Barta's bound for the XXZ model on a 10-site fragment of the simple cubic lattice

For 10 spins 1/2, H = Σ (SᵢˣSⱼˣ + SᵢʸSⱼʸ + 2 SᵢᶻSⱼᶻ) over 14 bonds: 1–2, 1–4, 1–5, 2–3, 2–6, 3–7, 4–8, 5–6, 5–8, 6–7, 6–9, 7–10, 8–9, 9–10. Bound the lowest energy E with total Sᶻ = 0, and the step from E to the lowest energy with Sᶻ = 1.

Bounds are rounded outwards (lower ones down, upper ones up) unless marked “about”, and the stars' minima are rounded down. Errors and the step's range come from the printed bounds.

Rotating the sublattice {1,3,6,8,10} by π about z (Marshall) makes every exchange element −1/2, so E ≥ min Hψ/ψ for any ψ > 0 on the 252 configurations with 5 spins down. If a counts antiparallel bonds, ψ = 1 has Hψ/ψ = 7 − 1.5a. As a is at most 14 and averages 14×2×5×5/(10×9) = 70/9, −14 ≤ E ≤ −4.666.

Take ψ = tᵃ with t = 1.48. Exchanging an antiparallel bond's spins adds −½t^(the change in a) to the diagonal energy. The worst configuration at each a:
a | configurations | down spins of the worst | Hψ/ψ
14 | 2 | {2,4,5,7,9} | −7 − ½(6t⁻³ + 4t⁻⁴ + 4t⁻⁵) ≥ −8.624
11 | 14 | {3,4,5,7,9} | −4 − ½(t³ + 3t⁻¹ + t⁻² + 4t⁻³ + 2t⁻⁴) ≥ −7.689
10 | 24 | {1,2,4,7,9} | −3 − ½(t⁴ + t + 2t⁻¹ + t⁻² + 5t⁻³) ≥ −7.815
9 | 34 | {2,4,6,7,9} | −2 − ½(t⁵ + 2 + 6t⁻¹) ≥ −8.578
8 | 66 | {3…7} | −1 − ½(2t³ + 2t + 2 + 2t⁻¹) ≥ −7.398
7 | 62 | {3,5,6,8,9} | −½(t⁴ + 2t³ + 2t + 2t⁻¹) ≥ −7.797
6 | 24 | {1,2,5,6,7} | 1 − ½(t⁵ + t⁴ + t³ + 2t + t⁻¹) ≥ −8.389
5 | 22 | {1,3,4,5,8} | 2 − ½(t⁵ + t⁴ + t² + t + t⁻¹) ≥ −6.123
4 | 4 | {1,2,4,5,8} | 3 − ½(t⁴ + t³ + 2t) ≥ −2.500
So E ≥ −8.624. Raising t worsens the row a = 9, and lowering it a = 14. Numerically, those values of a hold 4.7% and 70% of the true state's weight.

For comparison, a star of d bonds with Sᶻ = m has its lowest level at −Δ/4 − ½√((d+1)²/4 + (Δ² − 1)m²) if |m| ≤ (d − 1)/2, where Δ = 2 is the zz coupling. Its polarized states, at Δd/4, lie higher. H is the sum of the stars of 2 and 3 bonds around {2,4,5,7,9}, with the minima −0.5 − ½√(1.5² + 3×0.5²) and −0.5 − ½√(2² + 3×1²), so E ≥ −1.367 − 4×1.823 = −8.659.

The eigenvector certifies −8.03031 ≤ E ≤ −8.03030. Barta's and Rayleigh's bounds, each optimized, with parameters counted after symmetry and errors relative to that upper end:
  tᵃ (1 parameter): −8.612 (7.2%) and −7.849 (2.3%)
  a factor per bond (8 parameters): −8.426 (4.9%) and −7.895 (1.7%)
  + pairs at distance 2 (19 parameters): −8.215 (2.3%) and −7.967 (0.79%)
  + all pairs (20 parameters): −8.141 (1.4%) and −7.984 (0.58%)
Rayleigh's best t is about 1.778, and at its unrounded value Barta's bound is about −17.8.

With 4 spins down, such functions give [−6.722, −6.44]. So by them alone the step lies between −6.722 + 7.984 = 1.262 and −6.44 + 8.141 = 1.701. That sector's eigenvector certifies [−6.47321, −6.47320], and the two eigenvectors narrow the difference to [1.55709, 1.55711].